Gap of a frustration-free condensate with 4 modes

N bosons with annihilators a, b, c, d have the Hamiltonian H/N, where H = B₁†B₁ + 2B₂†B₂ + B₃†B₃ + B₄†B₄ and
B₁ = a² − 2cd
B₂ = 2ac − ad
B₃ = ad − 4bc
B₄ = 2b² − bd
Bound the least nonzero level Δ as N → ∞.

All bounds are rounded outwards (lower ones down, upper ones up). The percentage width comes from the printed bounds.

H is a sum of positive terms hᵢⱼ, one for each pair of particles. On monomials in the creation operators it acts by differentiation, and is an integer matrix. Two particles: H = [[2,−2], [−4,4]] on a²,cd; H = [[8,−4,0], [−4,3,−4], [0,−4,16]] on ac,ad,bc; H = [[8,−2], [−4,1]] on b²,bd; and H = 0 on any other pair. So a pair term has norm at most 17.275.

Upper bounds. A condensate φ on which every B vanishes has zero energy. Move one boson to an eigenvector of the weighted sum of ∇B∇Bᵀ/|φ|². That state is an eigenstate of H/N up to an error of order 1/√N, so each nonzero eigenvalue x is at least Δ. For example, by amplitudes a:b:c:d,
0:0:1:0 has [[8,0,0,0], [0,16,0,0], [0,0,0,0], [0,0,0,4]], x(x − 4)(x − 8)(x − 16) = 0, so Δ ≤ 4.
0:0:0:1 has [[3,0,0,0], [0,1,0,0], [0,0,4,0], [0,0,0,0]], x(x − 1)(x − 3)(x − 4) = 0, so Δ ≤ 1.
0:1:0:2 has [[12,0,−8,0], [0,4,0,−2], [−8,0,32,0], [0,−2,0,1]]/5, x(x − 1)(5x² − 44x + 64) = 0, so Δ ≤ 1.
2:1:1:2 has [[20,−8,−24,−4], [−8,20,16,−10], [−24,16,64,−16], [−4,−10,−16,17]]/10, x(50x³ − 605x² + 1730x − 1376) = 0, so Δ ≤ 1.408.

Lower bounds. H² sums products of pair terms that coincide (≥ 0), share one particle (T) or are disjoint (R ≥ 0). If T + tR ≥ κH for n particles and some fixed t, averaging over the n-subsets of N particles gives T + tR(n − 3)/(N − 3) ≥ κH(N − 2)/(n − 2). For large N the left side is at most H², so Δ ≥ κ/(n − 2). For n = 3, κ is the least generalized eigenvalue away from the zero mode. On the classes of connected states on which H acts:
the 15 states connected to a³: κ = −11.09
b³,b²d,bd²: H = [[24,−4,0], [−12,10,−4], [0,−4,2]], T = [[408,−100,16], [−300,74,−12], [48,−12,2]], κ² − 18κ + 1 = 0, κ = 9 − 4√5
That proves nothing.
For n = 4, t = 1, κ is the least generalized eigenvalue away from the zero mode. On the classes of connected states on which H acts:
the 29 states connected to a⁴: κ = −11.27
b⁴,b³d,b²d²,bd³: H = [[48,−6,0,0], [−24,27,−8,0], [0,−12,12,−6], [0,0,−4,3]], T + R = [[2016,−396,48,0], [−1584,726,−240,48], [288,−360,156,−36], [0,48,−24,6]], (κ − 18)(κ² − 45κ + 6) = 0, κ = (45 − √2001)/2
That proves nothing.

Lower bounds on Δ as n grows. Knabe's version uses only the n-particle gap ε and the pair term's norm, and the other columns are κ/(n − 2):
n | largest matrix | gap ε of H ≥ | Knabe (ε − 17.275)/(n − 2) | t = 0 | t = 1 | t = 100 | seconds
3 | 15 | 0.07805 | none | fails (≈ −11) | fails (≈ −11) | fails (≈ −11) | 0.01
4 | 29 | 0.3158 | none | fails (≈ −7.6) | fails (≈ −5.6) | fails (≈ −3.3) | 0.02
5 | 49 | 0.7111 | none | fails (≈ −5.3) | fails (≈ −3.7) | fails (≈ −0.36) | 0.02
7 | 111 | 1.915 | none | fails (≈ −3.2) | fails (≈ −2.0) | 0.264 | 0.05
10 | 274 | 4.683 | none | fails (≈ −2.0) | fails (≈ −0.89) | 0.406 | 0.2

So 0.406 ≤ Δ ≤ 1, a width of 59% of the upper bound. A worst state (uncertified) at n = 10, t = 100 has mean composition ≈0:22:≈0:78%, against 0:20:0:80% for the nearest tied best condensate above.